A strict-correlation bound on the ground state of two electrons hopping on 10 sites in a row

A finite lattice model has two spin-polarized electrons, at most one per site. The sites are at A 0, B 1, C 2, D 3, E 4, F 5, G 6, H 7, J 8, K 9. The softened Coulomb pair energy 500/√(r² + 4) is rounded to w = 224, 177, 139, 112, 93, 79, 69, 61, 54 at distances r = 1, 2, 3, 4, 5, 6, 7, 8, 9. A trap 22r² around E gives the rounded site energies v = A 352, B 198, C 88, D 22, E 0, F 22, G 88, H 198, J 352, K 550. With n_i counting the particles on site i, the Hamiltonian is Ĥ = T + Σ v_i n_i + W, where W is the total repulsion and T hops with amplitude −t = −30 along the bonds AB, BC, CD, DE, EF, FG, GH, HJ, JK. E₀ is its lowest eigenvalue.

Bounds are rounded outwards (lower ones down, upper ones up). Gaps come from the printed numbers.

The pair energies are
    B   C   D   E   F   G   H   J   K
A 224 177 139 112  93  79  69  61  54
B     224 177 139 112  93  79  69  61
C         224 177 139 112  93  79  69
D             224 177 139 112  93  79
E                 224 177 139 112  93
F                     224 177 139 112
G                         224 177 139
H                             224 177
J                                 224

Upper bounds. Without hopping, the best configuration (list of occupied sites) is DF, with repulsion 177 and site energy 44, so E₀ ≤ 221. A trial vector from diagonalizing 45 states gives E₀ ≤ 158.535, with ⟨n⟩ = A 0.0001, B 0.01, C 0.22, D 0.63, E 0.26, F 0.63, G 0.22, H 0.01, J 0.0001, K 6×10⁻⁷ (rounding makes them total 1.98). Gaps are relative to the 62.465 that hopping gains.

Lower bounds. For any potential u, Ĥ = (T + Σ (v_i + u_i) n_i) + (W − Σ u_i n_i). The first part describes free fermions, and is at least the sum of its lowest filled levels, which are rounded down here. The second is classical, and is at least its minimum over the 45 configurations.
1. Take u = 0. The filled levels sum to −35.794 + 9.740 = −26.054. The classical minimum is 54, at AK. So E₀ ≥ 27.946 (gap 209%).
2. Take u = −v, which leaves bare hopping. The filled levels sum to −57.570 − 50.476 = −108.046. The classical minimum is 177 + 44 = 221, at DF. So E₀ ≥ 112.954 (gap 73%).
3. Take the mean field of the trial occupations, Σ_{j≠i} w_ij ⟨n_j⟩, rounded and shifted: u = (42, 96, 110, 60, 170, 60, 110, 96, 42, 0). The filled levels sum to 59.103 + 74.461 = 133.564. The classical minimum is 139 − 266 = −127, at BE (tied with EH). So E₀ ≥ 6.564 (gap 243%).
4. Maximize over u, which is Kohn–Sham theory with the strictly correlated functional, and round: u = (19, 46, 84, 122, 160, 122, 84, 46, 19, 0). The filled levels sum to 100.163 + 122.501 = 222.664. The classical minimum is 112 − 179 = −67, at AE (tied with 9 others). So E₀ ≥ 155.664 (gap 4.6%).

Before u is rounded, mixtures of the free ground states and of the classical minima share one density, A 0.0002, B 0.01, C 0.23, D 0.61, E 0.29, F 0.61, G 0.23, H 0.01, J 0.0002, K ≈0 (uncertified; rounding makes them total 1.99). The determinant of the filled levels is itself a trial state, with energy at most 159.3. The gap of 2.871 has two sources: the trial vector lies 0.440 above step 4's sum of levels and 2.431 above its classical minimum. Eight of the vector's likeliest configurations are
configuration | repulsion W | Σu | W − Σu above its minimum | probability
DF | 177 | 244 | 0 | 0.404
DG | 139 | 206 | 0 | 0.138
CF | 139 | 206 | 0 | 0.138
EF | 224 | 282 | 9 | 0.085
DE | 224 | 282 | 9 | 0.085
EG | 177 | 244 | 0 | 0.045
CE | 177 | 244 | 0 | 0.045
CG | 112 | 168 | 11 | 0.036

Changing the hopping, with u optimized anew and each gap relative to that hopping's gain:
t | E₀ ≥, with u = 0 | E₀ ≥, best u | E₀ ≤ | gap
5 | 73.5 | 216.90 | 217.49 | 17%
15 | 59.1 | 195.90 | 197.87 | 8.5%
30 | 27.9 | 155.664 | 158.535 | 4.6%
50 | −22.3 | 96.21 | 100.21 | 3.3%
100 | −167.1 | −63.65 | −57.10 | 2.4%
300 | −826.5 | −746.43 | −736.51 | 1.0%